Ground-state bootstrap of two coupled Kerr oscillators with two-photon driving

Bosonic modes a and b have, with no cut-off on the number of quanta,
  H = a†²a² − a†a − 2(a†² + a²) + 2b†²b² + 0.5(b†² + b²) − 2(a†b + b†a).
Bound its lowest eigenvalue E₀ on both sides.

Bounds, including derived ones, are rounded outwards (lower ones down, upper ones up). Widths and growth factors come from the printed numbers, and keep two significant digits.

Means are taken in a ground state, averaged over (a, b) → (−a, −b) and complex conjugation, so they are real. The equations of motion are
  [a, H] = 2a†a² − 4a† − a − 2b
  [b, H] = 4b†b² − 2a + b†
Stationarity, ⟨[O, H]⟩ = 0, gives
  O = a²: 4⟨a†a³⟩ − 8⟨a†a⟩ − 4⟨ab⟩ − 4 = 0
  O = a†b: −2⟨a†b†a²⟩ + 4⟨b†²ab⟩ − 2⟨a†a⟩ + 5⟨ab⟩ + ⟨b†a⟩ + 2⟨b†b⟩ = 0
  O = ab: 2⟨a†a²b⟩ + 4⟨b†ab²⟩ − 2⟨a²⟩ − ⟨ab⟩ − 3⟨b†a⟩ − 2⟨b²⟩ = 0
  O = b²: 8⟨b†b³⟩ − 4⟨ab⟩ + 4⟨b²⟩ + 2⟨b†b⟩ + 1 = 0
No operator lowers the ground energy, so ⟨O†[H, O]⟩ ≥ 0:
  O = a: −2⟨a†²a²⟩ + 4⟨a²⟩ + ⟨a†a⟩ + 2⟨b†a⟩ ≥ 0
  O = a†: 2⟨a†²a²⟩ − 4⟨a²⟩ + 3⟨a†a⟩ − 2⟨b†a⟩ − 1 ≥ 0
  O = b: −4⟨b†²b²⟩ + 2⟨b†a⟩ − ⟨b²⟩ ≥ 0
  O = b†: 4⟨b†²b²⟩ − 2⟨b†a⟩ + ⟨b²⟩ + 8⟨b†b⟩ ≥ 0
  O = a†a: 8⟨a²⟩ + 2⟨b†a⟩ ≥ 0
  O = a†b: 2⟨a†²b†a²b⟩ − 4⟨a†b†²ab²⟩ + 2⟨a†b†a²⟩ − 4⟨b†a²b⟩ − ⟨a†ab²⟩ + 3⟨a†b†ab⟩ − 2⟨b†²ab⟩ − 4⟨b†²b²⟩ + 2⟨b†a⟩ − ⟨b²⟩ − ⟨b†b⟩ ≥ 0

For a short certificate, H equals −11.75 + Σ v†Gv, where the positive pivots of G's Gaussian elimination show that it is a sum of squares:
  v = (ab, a², b†b, b†a, a†b, a†a, a†², 1), G = [0.039, −0.129, 0, 0, 0.0026, −0.0281, 0, 0.4058; −0.129, 0.6014, −0.013, 0.0535, 0.0332, 0.122, 0, −2.08; 0, −0.013, 2, −0.336, 0.336, −0.1385, 0.0104, −1.7545; 0, 0.0535, −0.336, 0.107, 0, 0.0995, −0.0332, −0.176; 0.0026, 0.0332, 0.336, 0, 0.131, 0.0295, −0.0254, −0.6985; −0.0281, 0.122, −0.1385, 0.0995, 0.0295, 0.35, −0.122, −1.1162; 0, 0, 0.0104, −0.0332, −0.0254, −0.122, 0.0486, 0.324; 0.4058, −2.08, −1.7545, −0.176, −0.6985, −1.1162, 0.324, 11.4348], pivots ≈ 0.039, 0.17, 2.0, 0.035, 0.0099, 0.056, 5.2×10⁻⁴, 0.038
    v†Gv = a†²a² + 2b†²b² − 2(a†² + a²) − 1.581a†a + 0.355(a†b† + ab) − 1.181(a†b + b†a) − 1.378b†b + 11.532
  v = (b, a, b†), G = [1.16, −0.819, 0.5; −0.819, 0.581, −0.355; 0.5, −0.355, 0.218], pivots ≈ 1.2, 0.0028, 0.0011
    v†Gv = 0.581a†a − 0.355(a†b† + ab) − 0.819(a†b + b†a) + 0.5(b†² + b²) + 1.378b†b + 0.218
So E₀ ≥ −11.75.

By themselves, squares O†O with O above degree 2 add nothing, since their leading terms can't cancel. They count in the rows that impose both ⟨O†O⟩ ≥ 0 and ⟨O†[H, O]⟩ ≥ 0. The table has the least and greatest ⟨H⟩ that the constraints allow, for all O up to a degree, from exactly checked semidefinite duals. The width between them is relative to 0.969, the best upper bound's gain over the best coherent state, whose energy is about −10.125.

constraints | free moments | lower | upper | width | seconds
squares only | 25 | −11.294 | none | — | 0.04
both, degree 2 | 35 | −11.293 | −3.886 | 7.6 | 0.1
both, degree 3 | 76 | −11.135 | −10.792 | 0.35 | 0.6
both, degree 4 | 138 | −11.0935410 | −11.0913 | 0.0023 | 6
both, degree 5 | 225 | −11.093534430 | −11.0923 | 0.0013 | 56

A trial state with 30 oscillator states a mode gives E₀ ≤ −11.093534429. With constraints left out at degree 4, each bound's distance from the opposite end of the best interval, [−11.093534430, −11.093534429], grows by the factor in brackets:

restriction | lower | upper
O above degree 2 only annihilates | −11.184 (×14000) | −10.343 (×340)
O above degree 2 has at most one creation operator | −11.0968 (×500) | −10.993 (×45)
no O above degree 2 mixes modes | −11.106 (×1900) | −10.838 (×110)
⟨O†[H, O]⟩ ≥ 0 only to degree 3, stationarity kept | −11.093545 (×1.6) | −11.0913 (×1.0)
⟨O†O⟩ only to degree 3 | −11.0981 (×690) | −11.077 (×7.4)

With ⟨H⟩ at most the trial state's energy, the constraints bound other means, beside uncertified values.

mean of | certified at degree 4 | an optimum with squares only
a†a | [3.12240, 3.12253] | 3.13
b†b | [1.03660, 1.03667] | 1.05
a†²a² | [9.06934, 9.06966] | 8.91
a†² + a² | [5.94433, 5.94439] | 5.90
a†b + b†a | [3.29617, 3.29634] | 3.32
a†b† + ab | [3.04679, 3.04685] | 2.97
a†b†ab | [3.06829, 3.06854] | 3.08

The best coherent state, rounded to a = 1.7 and b = 0.9, gives E₀ ≤ −10.095. The ratio ⟨a†²a²⟩/⟨a†a⟩² is in [0.9301, 0.9303], so the number distribution is narrower than Poisson's. The covariance of a†a and b†b is negative, in [−0.16875, −0.16813].